Closed-form bounds for a C₂₂H₁₆ hydrocarbon with four hexagons in the Hubbard model

The molecule is C₂₂H₁₆, with the SMILES C=Cc1cccc2cc3ccc(-c4ccccc4)cc3cc12. Its 22 carbons, numbered in that order, have one π orbital each, and the 25 bonds are 1–2–…–18, 19–20–21–22, 3–22, 7–22, 9–20, 12–19 and 13–18. The Hamiltonian is H = −t Σ hᵢⱼ + U Σ nᵢ↑nᵢ↓, where hᵢⱼ = Σσ (c†ᵢσ cⱼσ + h.c.) hops along a bond. Here t = 1 and U = 2.4, so energies are in units of t.

We bracket E₀, the lowest energy of this finite lattice model with 22 π electrons, from the bond graph and its spectrum. Working figures are rounded, while bounds come from interval arithmetic.

Bounds are rounded outwards (lower ones down, upper ones up), and working figures to the nearest. Gaps and percentages come from the printed bounds.

The graph is bipartite, with the 11 atoms 1, 3, 5, 7, 9, 11, 13, 15, 17, 19 and 21 on one sublattice and 11 on the other, so by Lieb's theorem the ground state has spin 0. Its adjacency matrix A has no zero eigenvalues, and the eigenvalues are ±x, where y = x² solves y¹¹ − 25y¹⁰ + 265y⁹ − … − 64 = 0. So x = 2.4689, 2.2396, 1.9807, 1.6073, 1.4654, 1.2818, 1.1106, 1, 0.8385, 0.7258 and 0.3580. Dropping the repulsion gives E₀ ≥ −2Σx ≥ −30.154.

At half filling the repulsion equals 1.2Σ(nᵢ − 1)². Give each atom all of its repulsion and half of each hop. Its d neighbours act as one orbital with hopping √d/2, so that star's lowest energy is 0.6 − √(0.36 + d). With one of degree 1, 14 of degree 2 and seven of degree 3, E₀ ≥ −0.5662 − 14×0.9363 − 7×1.2331 = −22.3061.

Langer and Mattis's bound splits H − 13.2 by spin, into two copies of Tσ + 0.6Σsᵢ(nᵢσ − ½), where Tσ is one spin's hopping and sᵢ = 2nᵢ,−σ − 1 = ±1 is conserved. With s the diagonal matrix of those signs, each is at least −½tr√(A² + 0.36 − 0.6(As + sA)). Changing sign on one sublattice reverses only the last term, so by concavity it can be dropped:
E₀ ≥ 13.2 − tr√(A² + 0.36) ≈ 13.2 − 2(2.5408 + 2.3186 + 2.0696 + 1.7156 + 1.5835 + 1.4153 + 1.2623 + 1.1662 + 1.0311 + 0.9417 + 0.6987) = −20.2868, and the certified bound is E₀ ≥ −20.287.

For upper bounds, let the two spins fill the negative levels of −A with opposite staggered potentials ±Δ. At Δ = 0.4, with ω = √(x² + Δ²), each eigenvalue ±x contributes −x²/ω to the hopping energy and Δ/ω to the total staggered moment.

x | eigenvalues | ω | x²/ω | Δ/ω
2.4689 | 2 | 2.501 | 2.437 | 0.160
2.2396 | 2 | 2.275 | 2.205 | 0.176
1.9807 | 2 | 2.021 | 1.941 | 0.198
1.6073 | 2 | 1.656 | 1.560 | 0.242
1.4654 | 2 | 1.519 | 1.414 | 0.263
1.2818 | 2 | 1.343 | 1.223 | 0.298
1.1106 | 2 | 1.180 | 1.045 | 0.339
1.0000 | 2 | 1.077 | 0.929 | 0.371
0.8385 | 2 | 0.929 | 0.757 | 0.431
0.7258 | 2 | 0.829 | 0.635 | 0.483
0.3580 | 2 | 0.537 | 0.239 | 0.745

The hopping energy is −28.770, and the moment per atom is m = 0.3369. Each atom's double occupancy is (1 − mᵢ²)/4, and uneven moments only lower the total, so this spin-density wave's repulsion is at most 13.2(1 − m²) ≈ 11.702, and E₀ ≤ −17.067. A self-consistent unrestricted determinant reaches −17.125, with |n↑ − n↓| = 0.62 (1), 0.46 (8), 0.45 (2, 21), 0.43 (6), 0.41 (4, 19), 0.38 (10), 0.36 (5), 0.35 (11), 0.34 (3), 0.29 (12), 0.28 (14, 18, 22), 0.27 (7, 16), 0.26 (9, 20), 0.25 (15, 17) and 0.22 (13) on the atoms in brackets.

The free determinant Φ can also be mixed with Σ(nᵢ↑ − ½)(nᵢ↓ − ½)Φ. Φ's bond orders pᵢⱼ = (sign A)ᵢⱼ are 0.896 (1–2), 0.429 (2–3), 0.666 (3–4), 0.485 (3–22), 0.607 (4–5), 0.722 (5–6), 0.535 (6–7), 0.603 (7–8), 0.489 (7–22), 0.610 (8–9), 0.529 (9–10), 0.482 (9–20), 0.750 (10–11), 0.542 (11–12), 0.375 (12–13), 0.682 (12–19), 0.617 (13–14), 0.677 (14–15), 0.660 (15–16), 0.549 (19–20), 0.596 (20–21) and 0.624 (21–22) up to symmetry. Before rounding, they have Σp⁴ = 4.088 over all pairs and Σp³ = 6.018 over bonds. By Wick's theorem the new state has norm² v = (22 + 2×4.088)/16 = 1.886, and lies (30.153 + 2×6.018)/(4v) = 5.592 above Φ. This two-state mixture has about −16.953 + 2.796 − √(2.796² + 5.76v), and gives E₀ ≤ −18.479.

With the two-state mixture, −20.287 ≤ E₀ ≤ −18.479, a gap of 9.8% of that state's binding energy from separate atoms. The ground state is also a trial state at any other U′, with energy E₀ + (U′ − 2.4)D, where D = Σ⟨nᵢ↑nᵢ↓⟩. Langer and Mattis's bound is −27.569 at U′ = 0.5 and −13.598 at U′ = 5.5, so (−13.598 + 18.479)/3.1 ≤ D ≤ (−18.479 + 27.569)/1.9. The mean double occupancy D/22 therefore lies between 0.071 and 0.218.